Testing six moments of three boson modes

The a are boson annihilation operators. Does any state have these means?
  (a) ⟨a₂†a₂⟩ = 0.28, ⟨a₃†a₂⟩ = 0.2, ⟨a₃†a₃⟩ = 0.26, ⟨a₂†a₁a₂⟩ = 0, ⟨a₃†a₁a₂⟩ = 0.12, ⟨a₁†a₂†a₁a₂⟩ = 0.18
  (b) ⟨a₂†a₂⟩ = 0.16, ⟨a₃†a₂⟩ = 0.24, ⟨a₃†a₃⟩ = 1.1, ⟨a₂†a₁a₂⟩ = −0.1, ⟨a₃†a₁a₂⟩ = 0.2, ⟨a₁†a₂†a₁a₂⟩ = 0.1
  (c) ⟨a₂†a₂⟩ = 0.15, ⟨a₃†a₂⟩ = −0.4, ⟨a₃†a₃⟩ = 1.7, ⟨a₂†a₁a₂⟩ = −0.2, ⟨a₃†a₁a₂⟩ = 0, ⟨a₁†a₂†a₁a₂⟩ = 0.4
  (d) ⟨a₂†a₂⟩ = 0.52, ⟨a₃†a₂⟩ = 0, ⟨a₃†a₃⟩ = 0.52, ⟨a₂†a₁a₂⟩ = −0.28, ⟨a₃†a₁a₂⟩ = −0.16, ⟨a₁†a₂†a₁a₂⟩ = 0.16

(a) For A = x₁·a₂ + x₂·a₃ + x₃·a₁a₂ with real x, every state has ⟨A†A⟩ = xᵀMx ≥ 0. Here Mᵢⱼ is the real part of ⟨Oᵢ†Oⱼ⟩, for the operators O in A. The given means are real, so the adjoint of each operator has the same mean:
  M₁₁ = ⟨a₂†a₂⟩; M₁₂ = ⟨a₃†a₂⟩; M₁₃ = ⟨a₂†a₁a₂⟩
  M₂₂ = ⟨a₃†a₃⟩; M₂₃ = ⟨a₃†a₁a₂⟩
  M₃₃ = ⟨a₁†a₂†a₁a₂⟩
With the given numbers, M = [[0.28, 0.2, 0], [0.2, 0.26, 0.12], [0, 0.12, 0.18]]. No principal 2 × 2 minor is negative. Completing squares,
  50xᵀMx = (2x₂ + 3x₃)² + (2/7)(7x₁ + 5x₂)² + (13/7)x₂².

No square has a negative coefficient, which proves nothing by itself. But the means are those of (2 + 4a₁† + 2a₃† + 3a₁†a₂† + 2a₁†a₃† + 2a₁†² + a₂†a₃† + a₂†² + a₃†²)|0⟩, of squared norm 50.

(b) With the given numbers, M = [[0.16, 0.24, −0.1], [0.24, 1.1, 0.2], [−0.1, 0.2, 0.1]]. Completing squares,
  50xᵀMx = 5(−x₁ + 2x₂ + x₃)² + (1/3)(3x₁ + 22x₂)² − (379/3)x₂².

The squared forms are independent, so a negative coefficient makes xᵀMx negative for some x, and no state has these means. For example, A = a₂ − a₃ + 2a₁a₂ demands −2⟨a₃†a₂⟩ + ⟨a₂†a₂⟩ + ⟨a₃†a₃⟩ − 4⟨a₃†a₁a₂⟩ + 4⟨a₂†a₁a₂⟩ + 4⟨a₁†a₂†a₁a₂⟩ ≥ 0, but −2·0.24 + 0.16 + 1.1 − 4·0.2 + 4·(−0.1) + 4·0.1 = −0.02.

(c) With the given numbers, M = [[0.15, −0.4, −0.2], [−0.4, 1.7, 0], [−0.2, 0, 0.4]]. Completing squares,
  20xᵀMx = 2(−x₁ + 2x₃)² + (x₁ − 8x₂)² − 30x₂².

No state has these means: A = 3a₂ + a₃ + a₁a₂ demands 6⟨a₃†a₂⟩ + 9⟨a₂†a₂⟩ + ⟨a₃†a₃⟩ + 2⟨a₃†a₁a₂⟩ + 6⟨a₂†a₁a₂⟩ + ⟨a₁†a₂†a₁a₂⟩ ≥ 0, but 6·(−0.4) + 9·0.15 + 1.7 + 6·(−0.2) + 0.4 = −0.15.

(d) With the given numbers, M = [[0.52, 0, −0.28], [0, 0.52, −0.16], [−0.28, −0.16, 0.16]]. Completing squares,
  25xᵀMx = (1/13)(13x₁ − 7x₃)² + (1/39)(−52x₂ + 3x₃)² − (169/3)x₂².

No state has these means: A = a₂ + a₃ + 2a₁a₂ demands 2⟨a₃†a₂⟩ + ⟨a₂†a₂⟩ + ⟨a₃†a₃⟩ + 4⟨a₃†a₁a₂⟩ + 4⟨a₂†a₁a₂⟩ + 4⟨a₁†a₂†a₁a₂⟩ ≥ 0, but 0.52 + 0.52 + 4·(−0.16) + 4·(−0.28) + 4·0.16 = −0.08.